Using the spin of an open shell in a 2-RDM bound: 6 electrons in 6 orbitals of the triplet [CH]N with its N–C–H3 angle at 105°

The triplet CH₃N (SMILES [CH]N), with its N–C–H3 angle set to 105°. Its heavy atoms lie in the xy plane. Bond lengths in Å: C–N 1.36; C–H3 1.07; N–H5 1.02. We keep 6 electrons in 6 localized ROHF/6-31G orbitals of the triplet, and freeze the other 10. Filled in the mean field: 1 = σ(N–H5), 2 = σ(C–H3). Half filled: 3 = sp(C) − p(N), 4 = pz(C). Empty: 5 = σ*(N–H5), 6 = σ*(C–H3).

H = Σ h_pq E_pq + ½ Σ (pq|rs)(E_pq E_rs − δ_qr E_ps), where E_pq = a_p†a_q + b_p†b_q, and a and b annihilate up and down electrons. Our bounds are for this finite model, defined by these rounded integrals, with h_pq = h_qp, (pq|rs) = (qp|rs) = (rs|pq) and all others zero. Repulsion integrals under 8 were replaced by their mean field. All energies are in millihartree.
h11 = −2638, h22 = −2777, h33 = −2328, h44 = −2330, h55 = −1609, h66 = −1837, h12 = 11, h13 = 15, h14 = 71, h15 = −196, h16 = −13, h23 = −31, h25 = 4, h26 = −261, h36 = 44, h45 = −43, h56 = 7
(11|11) = 742, (11|22) = 247, (11|33) = 304, (11|44) = 298, (11|55) = 670, (11|66) = 256, (22|22) = 685, (22|33) = 447, (22|44) = 489, (22|55) = 236, (22|66) = 629, (33|33) = 561, (33|44) = 489, (33|55) = 287, (33|66) = 447, (44|44) = 558, (44|55) = 283, (44|66) = 472, (55|55) = 662, (55|66) = 244, (66|66) = 632
(13|13) = 8, (14|14) = 14, (15|15) = 169, (23|23) = 48, (24|24) = 56, (26|26) = 143, (34|34) = 45, (36|36) = 47, (45|45) = 10, (46|46) = 26
(11|13) = −16, (11|14) = 54, (11|15) = 54, (11|16) = 13, (11|25) = −10, (11|26) = 28, (11|36) = −32, (11|45) = −24, (22|14) = −31, (22|15) = 31, (22|23) = −41, (22|25) = 15, (22|26) = 29, (22|36) = 48, (22|45) = 28, (33|14) = −26, (33|15) = 44, (33|23) = 47, (33|26) = 81, (33|36) = −37, (33|45) = 27, (44|14) = −35, (44|15) = 32, (44|23) = 25, (44|26) = 106, (44|36) = −22, (44|45) = 30, (55|13) = −14, (55|14) = 50, (55|15) = 17, (55|16) = 12, (55|25) = −9, (55|26) = 25, (55|36) = −29, (55|45) = −29, (66|14) = −29, (66|15) = 33, (66|23) = −46, (66|25) = 13, (66|36) = 37, (66|45) = 26
(14|15) = −11, (14|26) = −10, (14|45) = −9, (15|36) = −8, (15|45) = 25, (23|26) = 43, (23|36) = −11, (24|34) = 29, (24|46) = 32, (26|36) = −43, (26|45) = 9, (34|46) = 10

How cheaply can we narrow the window on the energy E of the lowest triplet, and how much comes from its spin alone? The variational 2-RDM (two-electron reduced density matrix) lower bound, or bootstrap, is a semidefinite program. Its unknowns are the one- and two-body moments (expectation values), and it minimizes ⟨H⟩ under conditions that the true state meets. The moments that it finds, the minimizer, need not be those of any state. They can be taken real, and averaged over spin rotations. For an open shell, averaging over rotations makes the program smaller but the bound weaker. We start with the sum rules ⟨N⟩ = 6, ⟨E_pq N⟩ = 6⟨E_pq⟩ and ⟨S²⟩ = 2, and with ⟨O†O⟩ ≥ 0 for every O that removes two electrons (the P condition), adds two (Q) or moves one (G). Our plan from the start is to take the state with Sz = S in place of the average over rotations. In the first step we compare that with some cheap conditions, and then we set a target for the gap. At each later step we try further conditions, going on to larger ones, up to a limit, if none gains much. We shortlist them by their results, and from that list keep the cheapest that meets the target, or else the cheapest that gains at least nine tenths as much as the best.

For orbital 1, say, α1 = a1†a1, β1 = b1†b1, α1′ = 1 − α1, n1 = E11, m1 = 2 − n1, q1 = n1 − 1, S1 is its spin, and z1 and s1 project on zero and single occupation. A configuration lists the number of electrons in each orbital. The upper bound comes from a trial state, here the lowest triplet eigenvector, at −9711.196. Its main configurations, with their weights rounded down, are 221100 98.0%, 021120 0.79%, 201102 0.62%, 211101 0.22%, 202101 0.11%, 210102 0.09%. Numbers are computed in floating point unless they are called proved. Proved bounds are rounded outwards. Unproved energies and gains can be off by 1 in their last digit, as we round them so that they add up. Working uses the printed numbers, an expectation value given without working uses the unrounded moments, and a 0 may be a small number rounded.

Step 1. P, Q and G give −9714.603, which leaves a gap of 3.407. We show a few of the moments, rounded, in units of 10⁻⁴. We mostly pick ones that differ a lot from the trial state's, or that a test below depends on.
moment | meaning | trial state | minimizer
q4 | excess electrons in pz(C) | −3 | −58
s4 | pz(C) singly occupied | 9995 | 9937
z1 | σ(N–H5) empty | 81 | 87
S1·S3 | spin correlation of σ(N–H5) and orbital 3 | 1 | 37
S3·S5 | spin correlation of orbital 3 and σ*(N–H5) | 1 | 37
E62 | an electron from σ(C–H3) to σ*(C–H3) | −57 | −69
E62² | a pair from σ(C–H3) to σ*(C–H3) | −1577 | −1651
Against the trial state, the minimizer changes the terms of H that move no electrons by +4.44. Among the others, it saves most on moving an electron from σ(C–H3) to σ*(C–H3) (−2.24), then a pair from σ(C–H3) to σ*(C–H3) (−1.06), then two electrons from σ(N–H5) and σ(C–H3) to pz(C) and σ*(C–H3) (−0.73).

In this step we search separately for inequalities that involve the total spin, and reserve up to two numbered tests for them, even if other kinds of test promise more. To find the other numbered tests, we scan thousands of simple inequalities at the minimizer, and pick a few that it breaks, favouring short ones with a large estimated gain.

(1) Let T = S3 + S6, the spin of orbital 3 and σ*(C–H3), and R = S − T. They must couple to spin 1, so T·S = ½(S² + T² − R²) is 0 if T² = 0, and otherwise has these ranges: T² = ¾, −½ to 1; T² = 2, −1 to 2. So 4 T² − 3 T·S ≥ 0.
⟨T²⟩ = ⟨¾ s3 + ¾ s6 + 2 S3·S6⟩ = ¾(9932) + ¾(4) + 2(10) = 7472
⟨T·R⟩ = ⟨S1·S3 + S2·S3 + S3·S4 + S3·S5 + S1·S6 + S2·S6 + S4·S6 + S5·S6⟩ = 37 + 10 + 2481 + 37 + 0 + (−1) + (−5) + 0 = 2559
With T·S = T² + T·R, ⟨4 T² − 3 T·S⟩ = ⟨T² − 3 T·R⟩ = 7472 − 3(2559) = −205, which is impossible. The trial state gives 73. Mixing in 205/278 ≈ 74% of the trial state would repair it, so alone it can close at most that much of the gap.

(2) While orbital 3 holds one electron, the other orbitals have spin ½ or 3/2, to make 1 in all. Then S3·S = ½(S² + S3² − (S − S3)²) is 1 or −½. So S3·S ≤ s3.
⟨S3·S⟩ = ⟨¾ s3 + S1·S3 + S2·S3 + S3·S4 + S3·S5 + S3·S6⟩ = ¾(9932) + 37 + 10 + 2481 + 37 + 10 = 10024
⟨s3 − S3·S⟩ = 9932 − 10024 = −92, which is impossible. The trial state gives 2.1.

(3) The spin of orbital 3 can couple to σ(N–H5) only while that holds one electron, and S1·S3 is −¾ in a singlet and ¼ in a triplet. So S1·S3 ≤ ¼ s1.
⟨¼ s1 − S1·S3⟩ = ¼(2) − 37 = −36.5, which is impossible. The trial state gives 0.6.

Erdahl's T1 condition is ⟨O†O + OO†⟩ ≥ 0 for any sum O of products of three annihilators. The three-body terms cancel. T2 is like T1, but for products of a creator followed by two annihilators. Braces limit O to some orbitals. Three sets in braces give the orbitals for each of O's three factors. Doublet or quartet limits O to that spin. We can ask that a few orbitals have a positive reduced density matrix, with only the electron numbers and spins that the other orbitals can complete. Its higher moments are new unknowns, shared with any other condition on those orbitals.
A condition's cost is its number of Lagrange multipliers: one for an equation or inequality, and r(r + 1)/2 for each spin block with r rows, which makes 2034 for P, Q and G. Its least eigenvalue is that of its matrix at the current minimizer, in the moments' units, with a row for each distinct product of operators. Its gain is the rise in the bound when we add it and solve again. A density matrix has a row for each allowed state. Higher moments are chosen to make the least eigenvalue as large as possible, even where kept conditions share them.
Instead of averaging over rotations, we can take the member |ψ⟩ of the multiplet with Sz = S. Its up and down moments are then separate unknowns, the sum rules say that N↑ − 4, N↓ − 2 and S₊ = Σ a_p†b_p annihilate it, and each block has one change in Sz instead of one spin.
To search for good orbitals for a type of condition, we estimate the gains of many choices, solve with up to three of the most promising, and list the best. Other candidates may just take the orbitals of a numbered test. In all we solve with 13 conditions, and list 9.
condition | cost | least eigenvalue | gain
(1) alone | 1 | – | 0.081
(2) alone | 1 | – | 0.171
(2) for every choice of orbitals | 6 | – | 0.311
(3) for every choice of orbitals | 30 | – | 0.277
T1 on {1,4}{2,6}{2,3,6} | 157 | −67 | 1.204
T1 on {2,3,4,6} | 220 | −63 | 1.782
quartet T2 on {2,3,4,6} | 300 | −30 | 1.114
density matrices of {1,3,5}, {2,3,6} and {2,4,6} | 309 | −5.1 | 2.371
P, Q and G for Sz = S | 5772 | – | 3.232
Taking Sz = S gains most in this table, but we put a low cap on the others' cost. Adding all of T1 instead would gain 2.903 at a cost of 2695. As planned, we take Sz = S from now on, and the gap falls to 0.175. We set a target of 0.015.

Step 2. The unit is now 10⁻⁵.
moment | meaning | trial state | minimizer
m2n5 | holes in σ(C–H3) times electrons in σ*(N–H5) | 36 | 607
α3 − β3 | spin density of orbital 3 | 99750 | 99744
α5 − β5 | spin density of σ*(N–H5) | 38 | 43
S1·S4 | spin correlation of σ(N–H5) and pz(C) | −17 | −34
E41n5 | an electron from σ(N–H5) to pz(C), times electrons in σ*(N–H5) | −361 | −382

(4) This tests the amplitude for moving an electron from σ(N–H5) to pz(C) with the T2 operators u = b5†b1a5 and v = b5†b4a5, writing (u,v) for ⟨u†v + vu†⟩.
(u,u) = ⟨β1α5β5′ + β1′α5′β5⟩ = ⟨α5 − β1′α5 + β1′β5 − α5β5⟩ = 884 − 863 + 841 − 837 = 25
(v,v) = ⟨β4α5β5′ + β4′α5′β5⟩ = ⟨β5 + β4α5 − β4β5 − α5β5⟩ = 841 + 73 − 68 − 837 = 9
(u,v) = ⟨b4†b1α5 − b4†b1β5⟩ = −32 − 1 = −33
For O = u + v, (O,O) = 25 + 9 + 2(−33) = −32, which is impossible. The trial state gives 14.5.

(5) X = β1′ + α4 − α1′ takes integer values, so X(X − 1) ≥ 0.
⟨½X(X − 1)⟩ = ⟨α1′ − α1′β1′ − α1′α4 + β1′α4⟩ = 822 − 808 − 801 + 770 = −17, which is impossible. The trial state gives 8.

Spin-resolved P, Q and G count only the part of O|ψ⟩ whose spin equals its Sz = M ≥ 0. With O′ = [S₊, O] and O″ = [S₊, O′], its squared norm is ⟨O†O⟩ − ⟨O′†O′⟩/(2M + 2) + ⟨O″†O″⟩/(2(2M + 2)(2M + 3)).
We solve with 14 conditions, and list 11.
condition | cost | least eigenvalue | gain
density matrix of {1,4} | 26 | – | 0.010
(5) for every choice of orbitals | 30 | – | 0.001
(4) for every choice of orbitals | 60 | – | 0.002
T1 on {1,4,5} | 92 | −28 | 0.026
density matrix of {1,4,5} | 205 | – | 0.056
T1 on {4}{2,6}{1,4,5} | 230 | −13 | 0.051
T2 on {1,2,4,5}†{4}{4,5} | 292 | −26 | 0.012
density matrices of {1,4,5}, {2,4,5} and {4,5,6} | 615 | – | 0.059
spin-resolved Q | 906 | −4.0 | 0.002
spin-resolved P | 906 | −2.5 | 0.004
spin-resolved G | 3960 | −31 | 0.017
We keep the density matrix of {1,4,5}, and the gap falls to 0.119.

Step 3.
moment | meaning | trial state | minimizer
m2n5 | holes in σ(C–H3) times electrons in σ*(N–H5) | 36 | 473
n5n6 | electrons in σ*(N–H5) times electrons in σ*(C–H3) | 39 | 485
α1 − β1 | spin density of σ(N–H5) | 45 | 53
α5 − β5 | spin density of σ*(N–H5) | 38 | 50
E41E62 | electrons from σ(N–H5) to pz(C) and from σ(C–H3) to σ*(C–H3) | 998 | 1278

(6) X = β1′ + α6 − α5 takes integer values, so X(X − 1) ≥ 0.
⟨½X(X − 1)⟩ = ⟨α5 − β1′α5 + β1′α6 − α5α6⟩ = 891 − 872 + 136 − 180 = −25, which is impossible. The trial state gives 19.8. So alone it can close at most 25/44.8 ≈ 56% of the gap.

T2′ extends T2 by letting each of its two squares add its own single annihilators, on any of the same orbitals, to O.
We solve with 24 conditions, and list 12. From a long list like this one we also drop some at random, but never the best of all.
condition | cost | least eigenvalue | gain
(6) alone | 1 | – | 0.000
T1 on {2,4,6} | 92 | −7.8 | 0.011
(6) for every choice of orbitals | 120 | – | 0.000
T2 on {4}†{2,3}{2,6} | 122 | −9.5 | 0.018
T2′ on {4}†{2,6}{2,3,6} | 392 | −10 | 0.020
T1 on {2,3,4,6} | 620 | −9.1 | 0.025
density matrices of {1,2,5}, {1,3,5}, {1,5,6} and {2,4,6} | 820 | – | 0.023
spin-resolved Q | 906 | −4.3 | 0.003
spin-resolved P | 906 | −2.2 | 0.001
T1 on {2,3}{2,4}{3,4,5,6} | 926 | −7.8 | 0.021
T1 on {2,6}{4,5}{1,3,4,5,6} | 1962 | −42 | 0.052
spin-resolved G | 3960 | −33 | 0.024
The last addition has raised the gain of spin-resolved G from 0.017 to 0.024. We keep T1 on {2,6}{4,5}{1,3,4,5,6}, and the gap falls to 0.067.

Step 4. The unit is now 10⁻⁶.
moment | meaning | trial state | minimizer
m2n5 | holes in σ(C–H3) times electrons in σ*(N–H5) | 359 | 3519
m2n6 | holes in σ(C–H3) times electrons in σ*(C–H3) | 31804 | 31896
α3 − β3 | spin density of orbital 3 | 997496 | 997425
α5 − β5 | spin density of σ*(N–H5) | 381 | 431
E32E62 | electrons from σ(C–H3) to orbital 3 and from σ(C–H3) to σ*(C–H3) | −34611 | −35088
Against the trial state, the minimizer changes the terms of H that move no electrons by +0.142. Among the others, it saves most on moving two electrons from σ(C–H3) to orbital 3 and σ*(C–H3) (−0.041), then two electrons from σ(C–H3) and orbital 3 to σ*(C–H3) (−0.041), then two electrons from σ(N–H5) and orbital 3 to σ*(N–H5) and σ*(C–H3) (−0.031).

(7) X = β3 + α6 + β6 − α2′ − β2′ takes integer values, so X(X − 1) ≥ 0.
⟨½X(X − 1)⟩ = ⟨α2′ + β2′ + α2′β2′ − α2′β3 − β2′β3 − α2′α6 − β2′α6 − α2′β6 − β2′β6 + β3α6 + β3β6 + α6β6⟩ = 7691 + 10721 + 7469 − 1197 − 1355 − 7690 − 10239 − 6278 − 7688 + 1287 + 5 + 7264 = −10, which is impossible. The trial state gives 3.4.

We solve with 14 conditions, and list 10.
condition | cost | least eigenvalue | gain
(7) for every choice of orbitals | 60 | – | 0.001
density matrix of {2,4,6} | 205 | – | 0.006
density matrices of {1,2,5}, {2,3,6} and {2,4,6} | 615 | – | 0.014
T1 on {2,3,4,6} | 620 | −26 | 0.010
density matrices of {1,2,5}, {1,5,6}, {2,3,6} and {2,4,6} | 820 | – | 0.014
spin-resolved P | 906 | −6.3 | 0.001
spin-resolved Q | 906 | −12 | 0.001
T2 on {2,3,6}†{1,4,5}{1,4,5} | 1422 | −85 | 0.026
T1 on {2,3,4,5,6} | 2660 | −97 | 0.018
spin-resolved G | 3960 | −325 | 0.005
We keep T2 on {2,3,6}†{1,4,5}{1,4,5}, and the gap falls to 0.041.

Step 5. The unit is now 10⁻⁵.
moment | meaning | trial state | minimizer
m1m2 | holes in σ(N–H5) times holes in σ(C–H3) | 36 | 288
m2n5 | holes in σ(C–H3) times electrons in σ*(N–H5) | 36 | 295
α3 − β3 | spin density of orbital 3 | 99750 | 99746
α5 − β5 | spin density of σ*(N–H5) | 38 | 41
E32E62 | electrons from σ(C–H3) to orbital 3 and from σ(C–H3) to σ*(C–H3) | −3461 | −3488

We solve with 9 conditions, and list 6.
condition | cost | least eigenvalue | gain
density matrix of {2,4,6} | 205 | – | 0.002
spin-resolved P | 906 | −0.25 | 0.000
spin-resolved Q | 906 | −0.59 | 0.000
T1 on {2,3,4,5,6} | 2660 | −13 | 0.013
spin-resolved G | 3960 | −3.6 | 0.002
T2 on {1,2,3,4,5,6}†{1,4,5}{1,4,5} | 5598 | −8.0 | 0.007
We keep T1 on {2,3,4,5,6}, and the gap falls to 0.028.

We stop here, as the bound is within 0.03 of the exact energy.

The bound falls short of the target. All three spin-resolved conditions, in place of our additions, would leave 0.156. Leaving out each addition in turn would lose 0.014, 0.002, 0.021 and 0.013. For comparison, P, Q and G for Sz = S would leave 0.009 with all of T1 at a cost of 8610, or 0.000 with all of T2′ at a cost of 109632.

For the conditions that we kept, the Lagrange multipliers write H as a constant plus terms with nonnegative expectation values (a sum-of-squares certificate, too long to print). Rounding them and the trial state, checking in exact arithmetic and rounding the result outwards proves −9711.224 ≤ E ≤ −9711.195.
Evaluating the certificate in the trial state shows where the remaining gap is, rounded so as to add up: 0.001 in P, 0.002 in Q, 0.012 in G, 0.001 in the density matrix of {1,4,5}, 0.002 in T1 on {2,6}{4,5}{1,3,4,5,6}, 0.003 in T2 on {2,3,6}†{1,4,5}{1,4,5} and 0.007 in T1 on {2,3,4,5,6}.